Is HBaF linear or bent?

Let ρ be the departure of the H–Ba–F angle of HBaF from 180°, in radians, and model the bend as motion in a whole plane with radius ρ. In cm⁻¹,

H = −3.18∇² + V, V = −3336ρ² + 1371ρ⁴.

V was fitted to CCSD(T)/def2-TZVPP energies along a relaxed scan to ρ = 1.4 (rms error 70 cm⁻¹), and K = 3.18 comes from the mass-weighted length of that path's inner part; the rounded numbers define H. Its levels E(n, ℓ) have n radial nodes and angular momentum ℓ. Bound γ = 1 − 4[E(0,1) − E(0,0)]/[E(1,0) − E(0,0)], which is −1 for a harmonic linear molecule and +1 for a rigidly bent one. All claims are about this model, not about experiment.

Bounds, including derived ones, are rounded outwards (lower ones down, upper ones up). Slacks come from the printed numbers.

V is lowest, −2029.3, at an angle of 116.8°. Put t = ρ². The uncertainty relation in sector ℓ is ⟨−∇²⟩⟨t⟩ ≥ (ℓ + 1)², so a line under V(t) gives a bound. V exceeds its tangent at t = b by 1371(t − b)². For ℓ = 0, b = 1.2174 gives −2031.91 + 2√(3.18·2.1108), so E(0,0) ≥ −2027. For ℓ = 1, b = 1.22 gives −2040.60 + 4√(3.18·9.24), so E(0,1) ≥ −2019. For ℓ = 2, b = 1.224 gives −2054.00 + 6√(3.18·20.208), so E(0,2) ≥ −2006.

From above, the radial function ρ^p exp(−kt) has ⟨tʲ⟩ = (p + 1)…(p + j)/(2k)ʲ and kinetic energy 2Kk(1 + ℓ²/p), or 2Kk at ℓ = 0. For ℓ = 0, p = 26 and k = 11.3 give kinetic energy 71.87 and ⟨V⟩ = −3985.49 + 2029.28, so E(0,0) ≤ −1884.3. For ℓ = 1, p = 26 and k = 11.3 give kinetic energy 74.63 and ⟨V⟩ = −3985.49 + 2029.28, so E(0,1) ≤ −1881.5. For ℓ = 2, p = 26 and k = 11.3 give kinetic energy 82.92 and ⟨V⟩ = −3985.49 + 2029.28, so E(0,2) ≤ −1873.2.

Barta's bound, the least local energy Hψ/ψ of a nodeless radial function, can follow the shape of V. The function exp(−22.96t)(1 + 0.789t)^56 has local energy

(−269.969 − 8604.97t + 6069.82t² − 4087.6t³ + 853.476t⁴)/(1 + 0.789t)²,

which dips to −1887.05 at t = 0.96 and −1886.95 at t = 1.4. The table gives its minimum, checked by Sturm's theorem, and each bound's slack, which is its distance to the opposite bound in the last row of the final table, relative to the zero-point energy 143.6.

ℓ | Barta's function | bound | slack | slack of the tangent | slack from above
0 | exp(−22.96t)(1 + 0.789t)^56 | −1887.1 | 0.97% | 98% | 0.98%
1 | ρ exp(−23.615t)(1 + 0.729t)^59 | −1884.6 | 1.2% | 95% | 1.0%
2 | ρ² exp(−23.71t)(1 + 0.69t)^60 | −1875.8 | 0.80% | 91% | 1.0%

E(1,0) has a node, so Barta's bound does not reach it. Write V = −3962.19 + 1325.4ρ² + 1371(ρ² − 1.7)², and replace the square of R = ρ² − 1.7 by RPR ≤ R², where P projects on N states of the oscillator in front, as Bazley and Fox do. That lowers every level and leaves a finite matrix. With Ritz values from above, in N + 1 states:

N | E(0,0) | E(0,1) | E(0,2) | E(1,0) | γ | time
3 | [−3057, −1071] | [−2928, −1207] | [−2800, −1316] | [−2794, −425] | no bound | 10 ms
6 | [−2298, −1734] | [−2177, −1787] | [−2061, −1818] | [−2015, −1205] | no bound | 10 ms
9 | [−1893.0, −1885.1] | [−1889.5, −1882.3] | [−1878.8, −1874.0] | [−1631, −1589] | [0.83, 1.00] | 20 ms
12 | [−1885.84, −1885.68] | [−1883.03, −1882.92] | [−1874.681, −1874.638] | [−1603.32, −1602.55] | [0.9586, 0.9626] | 20 ms
15 | [−1885.7076, −1885.7051] | [−1882.9378, −1882.9372] | [−1874.6467, −1874.6464] | [−1602.741, −1602.696] | [0.960837, 0.960888] | 30 ms
18 | [−1885.7056, −1885.7055] | [−1882.9374, −1882.9373] | [−1874.6466, −1874.6465] | [−1602.7045, −1602.7041] | [0.960872, 0.960876] | 30 ms

So in this model HBaF is close to the bent limit. Its ground level lies below the barrier to linearity, by about 1890 cm⁻¹. E(1,0) − E(0,2), which is zero for an oscillator, lies in [271.94, 271.95].

Gaps and ratios use the printed bounds unless stated. Intermediate decimals and uncertified values are each rounded from full precision. The verdict uses the row N = 18.